Band bottom of a body-centred tetragonal array of antidots with space group I4₁/a

A particle in the infinite continuum has H = −∇²/(4π²) + V. The cell is spanned by perpendicular vectors of lengths 1, 1 and 1.25, with the extra translation (1/2, 1/2, 1/2). With centres in fractional coordinates, V = 0.8 in cubes of side 0.24 (parallel to the axes) centred at (0.05, 0.45, 3/4), (0.05, 0.95, 1/4), (0.2, 0.2, 1/2), (0.2, 0.7, 1/2), (0.3, 0.3, 0), (0.3, 0.8, 0), (0.45, 0.05, 3/4) and (0.45, 0.55, 1/4); and V = 0 elsewhere. Bound its least energy E₀.

Bounds are rounded outwards (lower ones down, upper ones up), and each term in a sum's upper bound is rounded up. Percentage widths come from the printed numbers.

The cubes fill f = 16×0.24³/1.25 ≈ 0.1769472 of the cell. So ⟨V⟩ ≈ 0.1415578, its variance is σ² ≈ 0.09321, and 0 ≤ E₀ ≤ 0.14156. Wave vectors are listed in the reciprocal basis, so exp(2πi G·r) is periodic for integers G = (h, j, l) with h + j + l even, and |G|² = h² + j² + 0.64l². The ground state is periodic, and every wave but the constant has kinetic energy t = |G|² ≥ 1.64. Temple's bound is ⟨V⟩ − σ²/(1.64 − ⟨V⟩) ≥ 0.0793. Capping all those t at 1.64 lowers H to 1.64 + V minus 1.64 times the projector on the constant. So E is a lower bound if 1.64 + V − E is positive, with harmonic mean at least 1.64. At E = 0.09917 that mean is 1/(0.1769472/2.34083 + 0.8230528/1.54083) ≈ 1.640007.

The Fourier coefficients are V(G) = V f F S, where F is the product of sin x/x at x = π × side × each Cartesian component of G, and S is the mean of exp(−2πi G·r) over the centres. Let w sum |V(G)|² over a set of equivalent G, so that by Parseval the w total σ². Among the first shells, it vanishes for (1, 1, 0), (0, 0, 2), (2, 0, 0) and (1, 1, 2). Off the constant, H ≥ t, so by the Schur complement any E below 1.64 with Σ w/(t − E) ≤ ⟨V⟩ − E is a lower bound. Try E = 0.12565, with F and w calculated from unrounded values:

G | count | t | F | S | w | w/(t − 0.12565) ≤
(1, 0, 1) | 8 | 1.64 | 0.854 | −0.155 | 0.00279 | 0.001843
(2, 1, 1) | 8 | 5.64 | 0.565 | −0.155 | 0.00122 | 0.000222
(1, 2, 1) | 8 | 5.64 | 0.565 | 0.405 | 0.008377 | 0.001520
(2, 0, 2) | 8 | 6.56 | 0.513 | −0.809 | 0.02757 | 0.004285

The remaining 0.05325, or 57% of σ², has t ≥ 6.76 and adds at most 0.008027. The total, 0.015897, is under ⟨V⟩ − E ≥ 0.015907, so E₀ ≥ 0.12565, which beats 0.09917.

Now keep all waves below t = Λ, and write [g] for a function's matrix in them. Schur's bound subtracts ([V²] − [V]²)/(Λ − E) from [V]. Capping the kinetic energy at Λ replaces [V] by [1/(Λ + V − E)]⁻¹ − Λ + E, since a positive g is at least [1/g]⁻¹. Either way, E is a lower bound if t plus that matrix has no eigenvalue below E.

waves | Λ | Ritz (upper) | Schur | capped | width/(⟨V⟩ − E₀) | time
1 | 1.64 | 0.142 | 0.081 | 0.099 | 443% | 5 ms
15 | 4 | 0.140 | 0.117 | 0.120 | 206% | 6 ms
59 | 8 | 0.1341 | 0.1280 | 0.1283 | 60% | 14 ms
161 | 16 | 0.1323 | 0.1303 | 0.1304 | 20% | 44 ms
395 | 29 | 0.13208 | 0.13116 | 0.13117 | 9.4% | 0.3 s
1001 | 52.8 | 0.13185 | 0.13152 | 0.13152 | 3.4% | 3.0 s

So 0.13152 ≤ E₀ ≤ 0.13185. The table's percentages take ⟨V⟩ − E₀ as 0.0097078. From 161 waves on, the width falls about as Λ^−1.5. The Ritz state has kinetic energy 0.0092, and 15% of its weight in the cubes, which fill 18%.

Second-order perturbation theory has Σw/t ≈ 0.001701 + 0.000216 + 0.001485 + 0.004203, plus at most 0.007878. Its energy, in [0.12607, 0.13396], isn't placed on either side of E₀ by these bounds.

At other strengths:

V scaled by | ⟨V⟩ | capped, one wave | E₀ from 395 waves
−1 | −0.14156 | −0.21919 | [−0.1532, −0.1521]
0.25 | 0.03539 | 0.03210 | [0.034712, 0.034773]
1 | 0.14156 | 0.09917 | [0.13117, 0.13208]
4 | 0.56623 | 0.20013 | [0.425, 0.437]